Where are the electrons of Gd¹⁵⁺?

Gd¹⁵⁺ (indium-like gadolinium) has 49 electrons and a fixed nucleus, with H = Σᵢ(−½∇ᵢ² − 64/rᵢ) + W (continuum, nonrelativistic, atomic units), where W sums 1/rᵢⱼ over 1176 pairs. Let n count the electrons within R of the nucleus. Bound ⟨n⟩ in an exact ground state, of energy E, for R = 0.032, 0.11, 0.35 and 1 bohr.

Bounds are rounded outwards (lower ones down, upper ones up). The gap and percentages come from the printed numbers.

The Hartree–Fock determinant [Kr] 4d¹⁰ 4f³ ⁴I° gives E ≤ −10751. So for any number t, a lower bound L on H + tn gives, in the ground state, t⟨n⟩ ≥ L − E ≥ L + 10751. Smearing the 49 electrons to Gaussians of width s lowers their repulsion, and their difference from a screening charge (charges q shaped like exp(−r²/a²)) has a positive Coulomb energy. Dropping that square gives Onsager's inequality W ≥ Σᵢu(rᵢ) − D, with u(r) = maxₛ[Σq erf(r/√(a² + s²))/r − 1/(√(2π)s)] and D = ΣΣqq′/√(π(a² + a′²)). That leaves independent electrons, whose lowest levels we add up. At t = 0, (q, a) = (1.7, 0.023), (5.6, 0.066), (16.5, 0.17), (25.1, 0.5) gives D ≤ 3586.75 (the unrounded sum of self-energies near 50.1, 190, 639, 503 and cross terms near 154, 185, 96.2, 572, 314, 885). At a few radii, with one term for each Gaussian and the smeared electron's self-energy last, adding the terms as rounded:

r | best s | u(r) | screened charge 64 − ru
0.01 | 0.016 | 66 + 92 + 109 + 57 − 25 = 299 | 61.0
0.02 | 0.018 | 57 + 90 + 108 + 57 − 22 = 290 | 58.2
0.05 | 0.027 | 32.4 + 76.0 + 105.2 + 56.4 − 14.8 = 255.2 | 51.2
0.1 | 0.042 | 16.9 + 52.0 + 95.8 + 55.7 − 9.5 = 210.9 | 42.9
0.2 | 0.069 | 8.5 + 27.9 + 72.3 + 53.3 − 5.8 = 156.2 | 32.8
0.5 | 0.16 | 3.40 + 11.20 + 32.92 + 41.26 − 2.49 = 86.29 | 20.9
1 | 0.35 | 1.70 + 5.60 + 16.50 + 24.59 − 1.14 = 47.25 | 16.8

Lower bounds on the filled levels of −½∇² − 64/r + u are 1s² −1763.43, 2s² −294.78, 2p⁶ −282.48, 3s² −75.91, 3p⁶ −70.17, 3d¹⁰ −59.13, 4s² −24.74, 4p⁶ −22.39, 4d¹⁰ −18.09, 4f³ −12.64, so E ≥ −7378.08 − 3586.75 ≥ −10965. That gap, 214 or 2.0% of the upper bound's size, gets divided by t, so t can't be small, while a large t distorts the atom.

The term tn is a barrier of radius R for t > 0, which bounds the count from below, and a well for t < 0, which bounds it from above. The screening is refitted each time. The table has the best t tried from a round series, and, if that gives information, a smaller and a larger one.

R | t | L | count
0.032 | 500 | −10017 | ≥ 1.4
0.032 | 1000 | −9189 | ≥ 1.5
0.032 | 2000 | −7999 | ≥ 1.3
0.032 | −300 | −11594 | ≤ 2.9
0.032 | −700 | −12515 | ≤ 2.6
0.032 | −1500 | −14754 | ≤ 2.7
0.11 | 100 | −10044 | ≥ 7.0
0.11 | 200 | −9240 | ≥ 7.5
0.11 | 500 | −7739 | ≥ 6.0
0.11 | −70 | −11679 | ≤ 13.3
0.11 | −150 | −12577 | ≤ 12.2
0.11 | −300 | −14562 | ≤ 12.8
0.35 | 30 | −10141 | ≥ 20.3
0.35 | 70 | −9169 | ≥ 22.6
0.35 | 150 | −8056 | ≥ 17.9
0.35 | −20 | −11550 | ≤ 40.0
0.35 | −50 | −12537 | ≤ 35.8
0.35 | −100 | −14551 | ≤ 38.0
1 | 15 | −10287 | ≥ 30.9
1 | 30 | −9748 | ≥ 33.4
1 | 70 | −8606 | ≥ 30.6
1 | −700 | −45247 | ≤ 49.3 (no information)

For the barrier of height 70 and radius 0.35, (q, a) = (2, 0.025), (7.4, 0.077), (8.5, 0.22), (30.8, 0.57) gives D ≤ 2792.40 and, per electron, the lower bounds 1s² −1732.95, 2s² −258.62, 2p⁶ −247.65, 3s² −44.25, 3p⁶ −38.38, 3d¹⁰ −27.11, 4s² −20.05, 4p⁶ −17.66, 4d¹⁰ −13.15, 4f³ −13.13, so H + tn ≥ −6375.87 − 2792.40 ≥ −9169. Hence ⟨n⟩ ≥ (−9169 + 10751)/70 ≥ 22.6. Keeping the screening of t = 0 would give only 19.8.

For the well of depth 50 and radius 0.35, (q, a) = (1.7, 0.023), (5.7, 0.064), (28.2, 0.21), (13.4, 0.44) gives D ≤ 4295.96 and, per electron, the lower bounds 1s² −1789.64, 2s² −322.93, 2p⁶ −310.29, 3s² −103.92, 3p⁶ −98.45, 3d¹⁰ −87.93, 4s² −24.59, 4p⁶ −22.53, 4f¹³ −22.40, so H + tn ≥ −8240.28 − 4295.96 ≥ −12537. Hence ⟨n⟩ ≤ (−12537 + 10751)/(−50) ≤ 35.8. Keeping the screening of t = 0 would give only 37.4.

Taking the best rows, and that the count lies between 0 and 49:

R | subshells with ⟨r⟩ < R | determinant's count | certified count | enclosed charge 64 − ⟨n⟩
0.032 | 1s | 2.0 | 1.5 to 2.6 | 61.4 to 62.5
0.11 | 1s 2s 2p | 9.6 | 7.5 to 12.2 | 51.8 to 56.5
0.35 | 1s 2s 2p 3s 3p 3d | 28.1 | 22.6 to 35.8 | 28.2 to 41.4
1 | 1s 2s 2p 3s 3p 3d 4s 4p 4d 4f | 48.0 | 33.4 to 49.0 | 15.0 to 30.6

The intervals span 55%, 49%, 47% and 33% of the determinant's counts. On average at most 15.6 electrons lie beyond 1 bohr.